Completing the square for a Coulomb potential with a 1/r³ core in three dimensions

(a) A particle in three dimensions has H = −∇² + V with V = 1/r³ − 4/r (ħ²/2m = 1). E₀ is its lowest energy. Bound E₀ from below by factorizing H, and from above by a trial state.
(b) As in (a), with V = 1/r³ − 8/r.
(c) As in (a), with V = 1/r³ − 60/r.

Bounds are rounded outwards (lower ones down, upper ones up). Gaps, and the percentages by which bounds miss, come from the rounded numbers as printed.

(a) The ground state has no node, so work among radial states. Here ∇²ψ = ψ″ + 2ψ′/r, with weight r².

For real W(r), integrating ‖ψ′ + Wψ‖² by parts gives H = A†A + U, with A = d/dr + W and U = V + div W − W², where div W = W′ + 2W/r (it is enough to treat ψ that vanish near r = 0). As A†A ≥ 0, E₀ ≥ inf U, and a number lies under U if the difference can be written with no negative term.

With W = a, U = −a² + (2a − 4)/r + 1/r³, and inf U is largest near a = 0.868. For W = 1,
  div W = 2/r and W² = 1
  U = −1 − 2/r + 1/r³
  r³(U + 19/9) = 10r³/9 − 2r² + 1 = (r − 6/5)²(10r/9 + 2/3) + 1/25 ≥ 0
so E₀ ≥ −19/9 > −2.112.

With W = b + a/r, U = −b² + (−2ab + 2b − 4)/r + (a − a²)/r² + 1/r³, and inf U is largest near a = −0.917 and b = 1.24. For W = 5/4 − 1/r,
  div W = 5/(2r) − 1/r² and W² = 25/16 − 5/(2r) + 1/r²
  U = −25/16 + 1/r − 2/r² + 1/r³
  r³(U + 25/16) = r² − 2r + 1 = (r − 1)² ≥ 0
so E₀ ≥ −25/16 > −1.563.

Upper bound. The mean energy of any trial state is at least E₀. Take ψ = φ = r^(3/2) e^(−3r/2), so that ψ′/φ = 3/(2r) − 3/2. Averaging over the normalized φ², ⟨rⁿ⁺¹⟩/⟨rⁿ⟩ = (n + 6)/3, so ⟨1/r³⟩ = 9/20, ⟨1/r²⟩ = 9/20 and ⟨1/r⟩ = 3/5. Then
  kinetic = ⟨9/4 − 9/(2r) + 9/(4r²)⟩ = 9/4 − 27/10 + 81/80 = 9/16
  potential = ⟨−4/r + 1/r³⟩ = −12/5 + 9/20 = −39/20
and E₀ ≤ 9/16 − 39/20 = −111/80 < −1.387.

So −1.563 ≤ E₀ ≤ −1.387, a gap of 13% of the binding energy. Numerically (uncertified) E₀ ≈ −1.3957. On the same scale the lower bounds −2.112 and −1.563 miss it by 51% and 12%, and the upper by 0.62%. In the numerical state, and for the last W, ⟨A†A⟩ makes up 15% of E₀ + 25/16 and ⟨U + 25/16⟩ the other 85%.

(b) With W = a, U = −a² + (2a − 8)/r + 1/r³, and inf U is largest near a = 1.33. For W = 1,
  div W = 2/r and W² = 1
  U = −1 − 6/r + 1/r³
  r³(U + 47/7) = 40r³/7 − 6r² + 1 = (r − 7/10)²(40r/7 + 2) + 1/50 ≥ 0
so E₀ ≥ −47/7 > −6.72.

With W = b + a/r, U = −b² + (−2ab + 2b − 8)/r + (a − a²)/r² + 1/r³, and inf U is largest near a = −1.19 and b = 2.21. For W = 11/5 − 6/(5r),
  div W = 22/(5r) − 6/(5r²) and W² = 121/25 − 132/(25r) + 36/(25r²)
  U = −121/25 + 42/(25r) − 66/(25r²) + 1/r³
  r³(U + 247/50) = r³/10 + 42r²/25 − 66r/25 + 1 = (r − 2/3)²(r/10 + 596/825) + (12/11)(r − 71/90)² ≥ 0
so E₀ ≥ −247/50 = −4.94.

Upper bound. Take ψ = φ = r^(7/4) e^(−5r/2), so that ψ′/φ = 7/(4r) − 5/2. Averaging over the normalized φ², ⟨rⁿ⁺¹⟩/⟨rⁿ⟩ = (2n + 13)/10, so ⟨1/r³⟩ = 1000/693, ⟨1/r²⟩ = 100/99 and ⟨1/r⟩ = 10/11. Then
  kinetic = ⟨25/4 − 35/(4r) + 49/(16r²)⟩ = 25/4 − 175/22 + 1225/396 = 25/18
  potential = ⟨−8/r + 1/r³⟩ = −80/11 + 1000/693 = −4040/693
and E₀ ≤ 25/18 − 4040/693 = −6155/1386 < −4.44.

So −4.94 ≤ E₀ ≤ −4.44, a gap of 12% of the zero-point energy (4.25). Numerically (uncertified) E₀ ≈ −4.460. On the same scale the lower bounds −6.72 and −4.94 miss it by 53% and 11%, and the upper by 0.47%. In the numerical state, and for the last W, ⟨A†A⟩ makes up 20% of E₀ + 247/50 and ⟨U + 247/50⟩ the other 80%.

(c) With W = a, U = −a² + (2a − 60)/r + 1/r³, and inf U is largest near a = 4.15. For W = 5,
  div W = 10/r and W² = 25
  U = −25 − 50/r + 1/r³
  r³(U + 162) = 137r³ − 50r² + 1 = (r − 1/4)²(137r + 175/16) + (121/16)(r − 9/44)² ≥ 0
so E₀ ≥ −162.

With W = b + a/r, U = −b² + (−2ab + 2b − 60)/r + (a − a²)/r² + 1/r³, and inf U is largest near a = −2.35 and b = 11.3. For W = 11 − 7/(3r),
  div W = 22/r − 7/(3r²) and W² = 121 − 154/(3r) + 49/(9r²)
  U = −121 + 40/(3r) − 70/(9r²) + 1/r³
  r³(U + 385/3) = 22r³/3 + 40r²/3 − 70r/9 + 1 = (r − 1/4)²(22r/3 + 863/72) + (361/72)(r − 17/76)² ≥ 0
so E₀ ≥ −385/3 > −128.34.

Upper bound. Take ψ = φ = r^(19/6) e^(−40r/3), so that ψ′/φ = 19/(6r) − 40/3. Averaging over the normalized φ², ⟨rⁿ⁺¹⟩/⟨rⁿ⟩ = (3n + 28)/80, so ⟨1/r³⟩ = 10240/209, ⟨1/r²⟩ = 128/11 and ⟨1/r⟩ = 16/5. Then
  kinetic = ⟨1600/9 − 760/(9r) + 361/(36r²)⟩ = 1600/9 − 2432/9 + 11552/99 = 800/33
  potential = ⟨−60/r + 1/r³⟩ = −192 + 10240/209 = −29888/209
and E₀ ≤ 800/33 − 29888/209 = −74464/627 < −118.76.

So −128.34 ≤ E₀ ≤ −118.76, a gap of 16% of the zero-point energy (59.9). Numerically (uncertified) E₀ ≈ −118.970. On the same scale the lower bounds −162.00 and −128.34 miss it by 72% and 16%, and the upper by 0.35%. In the numerical state, and for the last W, ⟨A†A⟩ makes up 14% of E₀ + 385/3 and ⟨U + 385/3⟩ the other 86%.